Extended Bose–Hubbard model on the anisotropic triangular lattice at filling 1

Each site of the infinite anisotropic triangular lattice (parallel chains, joined by zigzag bonds) holds any number of bosons, n = b†b. A site has 2 chain bonds and 4 zigzag bonds.
H = −Σ_chain K_ij − ½ Σ_zigzag K_ij + 4 Σ_chain n_i n_j + 2 Σ_zigzag n_i n_j + Σ u_i, with K_ij = b_i†b_j + h.c. and u = 20n(n − 1).
Bound e, the lowest energy per site at mean density ⟨n⟩ = 1.

Bounds and percentage ranges are rounded outwards (lower ends down, upper ends up). Gaps and other percentages come from the printed numbers.

Anderson's bound writes H as a sum of overlapping cluster Hamiltonians h, each at least its lowest level. A chemical potential handles the density: replacing u by v = u − 18n shifts e by −18. Each h conserves N = Σ n, so small N can be diagonalized (levels at or near the minimum are rounded down, to certified floors). For the tail of large N, h is bounded by a sum of one-site floors, since ±K_ij ≤ n_i + n_j, and n_i n_j ≥ 0.
A chain bond has h = −K₁₂ + 4n₁n₂ + ¼(v₁ + v₂). On |1, 1⟩, |2, 0⟩ (symmetrized) it is [−5, −2; −2, 1]. For N = 0…3 the lowest levels are 0, −5.5, −5.6056, 2.289. For whole n the floor is 5n² − 10.5n ≥ 5n − 11 on each end, so h ≥ 5N − 22, which is at least −2 from N = 4 on.
A zigzag bond has 1/2 times the h of a chain bond.
So e ≥ 18 − 5.6056 + 2 × (−2.8028) ≥ 6.788.

For the star of bonds around a site, let h be 0.83u − 23.52n at the centre, plus the mean of 0.1u − 5.17n − K + 4n n_centre over its 2 chain neighbours, plus the mean of 0.07u − 4.14n − K + 4n n_centre over its 4 zigzag neighbours. For N = 0…10 the lowest levels are 0, −23.555, −24.274, −24.855, −24.95, −25.013, −25.0448, −25.0457, −24.49, −23.88, −23.217, and none is below −22.492 from there to N = 29. For whole n the floor is 16.6n² − 42.12n ≥ 2n − 27.52 on the centre, n² − 4.085n ≥ 2n − 9.255 on each of 2 tips and 0.35n² − 1.635n ≥ 2n − 9.425 on each of 4 tips, so h ≥ 2N − 83.73, which is at least −23.73 from N = 30 on. The stars add up to H with u replaced by u − 32.83n, so e ≥ 32.83 − 25.0457 ≥ 7.784.

Trial states bound e from above. The best Gutzwiller product of one-site states that was found has n = 1. On-site energy 0, neighbours' interaction 8 and hopping 0 give e ≤ 8.000. Products of clusters of 2 sites, holding 1/2 of the chain bonds, give 7.945. Those of 3 sites, holding 2/3 of the chain bonds, give 7.927. Those of 4 sites, holding 3/4 of the chain bonds, give 7.917. A pair gas starts from n = 1 everywhere, with energy 8. Exciting a bond to (|2, 0⟩ + |0, 2⟩)/√2 costs Δ = 36 and 38, with matrix element τ = 2 and 1 on chain and zigzag bonds. Let ψ be the square root of a distribution that excites disjoint bonds with weight y² each, y = 0.055 and 0.026. As ψ ≥ 0 and no off-diagonal element of H is positive, other hops can be dropped, and a bond that is excited with probability w adds at most w(Δ − 2τ/y). The monomer–dimer recursion gives w ≥ 0.002981 and 0.0006648. With 1 and 2 bonds per site that adds at most −0.161, so e ≤ 7.839.

In the table, a cluster's bonds first have equal weights within a class, each with its share of its ends. Then each u, n, K_ij and n_i n_j gets its own weight. The chemical potential is optimized for every entry. Sectors up to the listed N are certified one by one, on symmetric states, which hold the lowest level by Perron–Frobenius. A star's rim is the bonds among its tips. An asterisk means that the tail's floor is reached, so a higher N could do better. Gaps from the reweighted bounds to 7.839 are relative to T = 0.319, the size of the retained hopping energy in the pair gas.
clusters | sites | N ≤ | states in the largest sector | e ≥ (equal) | e ≥ (reweighted) | gap | seconds
bonds | 2, 2 | 24 | 13 | 6.788 | 6.788 | 329% | 0.2
triangles | 3 | 7 | 20 | 7.382 | 7.417 | 132% | 0.1
two triangles on one bond | 4, 4 | 10 | 146 | 7.516 | 7.573 | 83% | 2
stars | 7 | 28 | 51255 | 7.699 | 7.784* | 17% | 140
stars with their rims | 7 | 21 | 75075 | 7.676 | 7.781* | 18% | 200

For the stars, leaving the weights of n or of u unoptimized gives 7.746 or 7.699. With all weights free, also making equivalent sites agree on every P(n) up to n = 4 gives 7.785. Thus 7.785 ≤ e ≤ 7.839, and the Gutzwiller bound is too high by 50% to 68% of T.

With the hopping scaled by s, using reweighted two triangles on one bond:
s | e ≥ | Gutzwiller e ≤ | its largest |⟨b⟩|
1/4 | 7.976 | 8.000 | 0
1/2 | 7.901 (limited by the tail) | 8.000 | 0
3/4 | 7.769 (limited by the tail) | 8.000 | 0
5/4 | 7.308 | 8.000 | 0
3/2 | 6.971 | 8.000 | 0
2 | 6.082 | 7.866 | 0.47
As e is concave in s, the true hopping energy at s = 1 is at least (6.971 − 7.839)/0.5 = −1.736 and at most (7.839 − 7.976)/0.75 < −0.182.